Moment hierarchy for the spin-1/2 Heisenberg model on the line graph of the tungsten carbide net, J = (1, 1, 1)

Spins 1/2 sit on the infinite line graph of the tungsten carbide net (a site on each of its bonds, with two sites joined if those bonds meet). Its 3D cell has six sites (A1 to A6), and A2(0,0,1) is A2 shifted by (0,0,1) cells. Each cell's 30 bonds form three symmetry classes:
class 1, J₁ = 1: A1–A2, A1–A2(0,0,1), A3–A5, A3–A5(0,0,−1), A4–A6, A4–A6(0,0,−1) (making chains)
class 2, J₂ = 1: A1–A3, A1–A3(1,0,1), A1–A4, A1–A4(1,1,1), A2–A5, A2–A5(1,0,−1), A2–A6, A2–A6(1,1,−1), A3–A6, A3–A6(0,1,−1), A4–A5, A4–A5(0,−1,−1) (making a connected net)
class 3, J₃ = 1: A1–A5, A1–A5(1,0,0), A1–A6, A1–A6(1,1,0), A2–A3, A2–A3(1,0,0), A2–A4, A2–A4(1,1,0), A3–A4, A3–A4(0,1,0), A5–A6, A5–A6(0,1,0) (making sheets)
H = Σ J Sᵢ·Sⱼ counts each bond once, with ħ = 1. Bound the ground-state energy per site, e.

Bounds and proved ranges are rounded outwards (lower ends down, upper ends up), and a tiny safety margin can shift even round values. Gaps and percentages come from the printed numbers.

Let c₁, c₂, c₃ be the means of ⟨S·S⟩ over each class. Then e = c₁ + 2c₂ + 2c₃. Adding angular momenta shows 2c₁ + 4c₂ + 4c₃ ≥ −3/2 on a 5-site simplex (A1, A3, A4, A5, A6). Multiplying by 0.5 gives e ≥ −0.7500.

Any state bounds e from above. These repeat a unit along the given cell vectors, perhaps with commuting or disjoint gates on top, so that interval arithmetic can evaluate them on the infinite lattice.
optimized unit | repeated by | e ≤
six unentangled spins | (1,0,0) (0,1,0) (0,0,1) | −0.25 + 10⁻⁶
six spins with 30 commuting gates exp(−iθSᶻSᶻ), one a bond, in local axes | (1,0,0) (0,1,0) (0,0,1) | −0.4506
one 12-site cluster | (1,1,−1) (1,0,0) (0,1,1) | −0.4512
one 12-site cluster joined by three 4-site gates | (1,0,0) (0,1,0) (0,0,2) | −0.4928

The matrix ⟨P†Q⟩ over any list of operators is positive semidefinite in every state. A ground state averaged over symmetries keeps its energy, so entries can be equated under translations and 24 point operations, and many vanish or coincide by spin symmetries and time reversal. Optimizing over the remaining entries, or moments, is a semidefinite program, whose dual certificate is verified in interval arithmetic. The list is centred on A1, with 1 included, and reach is the sum of an operator's sites' distances from the centre, in bonds. For example, with A1, A2, A3 as sites 0 to 2, the matrix's real part, summed over components, includes
P \ Q | S₀ | S₁ | S₂ | iS₀×S₁ | iS₀×S₂
S₀ | 3/4 | c₁ | c₂ | −c₁ | −c₂
S₁ | c₁ | 3/4 | c₃ | c₁ | 0
S₂ | c₂ | c₃ | 3/4 | 0 | c₂
iS₀×S₁ | −c₁ | c₁ | 0 | 3/8 − (1/2)c₁ | (1/2)c₃
iS₀×S₂ | −c₂ | 0 | c₂ | (1/2)c₃ | 3/8 − (1/2)c₂

rung | operators added (how many) | moments | e ≥ | relative gap to −0.4928 | uncertified c₁, c₂, c₃ | seconds
1 | Sᵢ to reach 1 (11) | 12 | −0.7501 | 52% | −0.15, −0.15, −0.15 | <0.1
2 | Sᵢ·Sⱼ on bonds to reach 2 (30) | 77 | −0.6634 | 35% | −0.13, −0.13, −0.13 | <0.1
3 | Sᵢ×Sⱼ on bonds to reach 2 (30) | 189 | −0.6251 | 27% | −0.12, −0.12, −0.12 | <0.1
4 | rank-2 SᵢSⱼ on bonds to reach 2 (30) | 189 | −0.6251 | 27% | −0.12, −0.12, −0.12 | <0.1
5 | products of spins two steps apart to reach 2 (213) | 1393 | −0.6117 | 24% | −0.13, −0.12, −0.12 | 1
6 | three-spin products to reach 2 (180) | 1393 | −0.6109 | 24% | −0.12, −0.12, −0.12 | 3
7 | Sᵢ to reach 2 (57); Sᵢ·Sⱼ on bonds to reach 4 (194); Sᵢ×Sⱼ on bonds to reach 3 (80); rank-2 SᵢSⱼ on bonds to reach 3 (80) | 4281 | −0.6018 | 22% | −0.12, −0.12, −0.12 | 30
Rank 2 is the symmetric traceless part of the tensor product, and pairs two steps apart get all three products. Three-spin products live on connected triples, as Sᵢ(Sⱼ·Sₖ) and Sᵢ·(Sⱼ×Sₖ).

Starting from rung 6's −0.6109, each group of operators is either dropped or extended by one shell, and the extensions' gains were used to choose rung 7:
operators | e ≥ if dropped | next reach (how many) | moments | e ≥ if extended
Sᵢ | −0.6114 | 2 (57) | 1393 | −0.6109
Sᵢ·Sⱼ on bonds | −0.6110 | 3 (80) | 1850 | −0.6081
Sᵢ×Sⱼ on bonds | −0.6113 | 3 (80) | 2298 | −0.6063
rank-2 SᵢSⱼ on bonds | −0.6110 | 3 (80) | 2741 | −0.6109
products of spins two steps apart | −0.6149 | not run | – | –
three-spin products | −0.6117 | not run | – | –
Dropping products of spins two steps apart costs most, 0.004 or 3.4% of that rung's gap. Of the extensions that were run, that of Sᵢ×Sⱼ on bonds gains most, 0.0046 or 3.9% of that rung's gap. Adding Sᵢ·Sⱼ on bonds gained 0.0867 at first, but only 0.0001 of that is lost by dropping them now.

Rung 7 raises the −0.7500 worked out above to −0.6018, with a separate certificate that isn't printed. So −0.6018 ≤ e ≤ −0.4928, which is 0.2428 to 0.3518 below the unentangled state's −0.25. Minimizing and maximizing a mean under rung 6 and e ≤ −0.4928 bounds it too.
symmetry-averaged mean | rung 7, uncertified | best trial state | proved range
c₁ | −0.123 | −0.155 | −0.481 to 0.240
c₂ | −0.119 | −0.059 | −0.347 to 0.127
c₃ | −0.120 | −0.109 | −0.247 to 0.222
S·S on A1–A3(1,0,0) (2 steps) | 0.024 | not run | −0.242 to 0.188
S·S on A1–A5(0,−1,0) (2 steps) | 0.015 | not run | −0.233 to 0.239
S·S on A1–A1(0,1,0) (3 steps) | −0.004 | not run | ≥ −0.655
S·S on A1–A2(0,1,0) (3 steps) | −0.015 | not run | not run

At other values of J₂, rung 6 and a state with commuting gates, its repeating unit and angles chosen afresh for each row, give these bounds, beside the rung's uncertified means:
J₂ | e ≥ | e ≤ | relative gap | c₁ | c₂ | c₃ | S·S on A1–A3(1,0,0)
0.25 | −0.6998 | −0.5817 | 20% | −0.37 | 0.10 | −0.19 | 0.11
0.5 | −0.6514 | −0.5288 | 23% | −0.36 | 0.09 | −0.19 | 0.10
0.75 | −0.6137 | −0.4796 | 28% | −0.32 | 0.06 | −0.19 | 0.08
1.25 | −0.7358 | −0.6023 | 22% | −0.11 | −0.30 | 0.06 | −0.02
1.5 | −0.8920 | −0.7586 | 18% | −0.13 | −0.32 | 0.10 | −0.05
2 | −1.2221 | −1.0744 | 14% | −0.14 | −0.34 | 0.13 | −0.08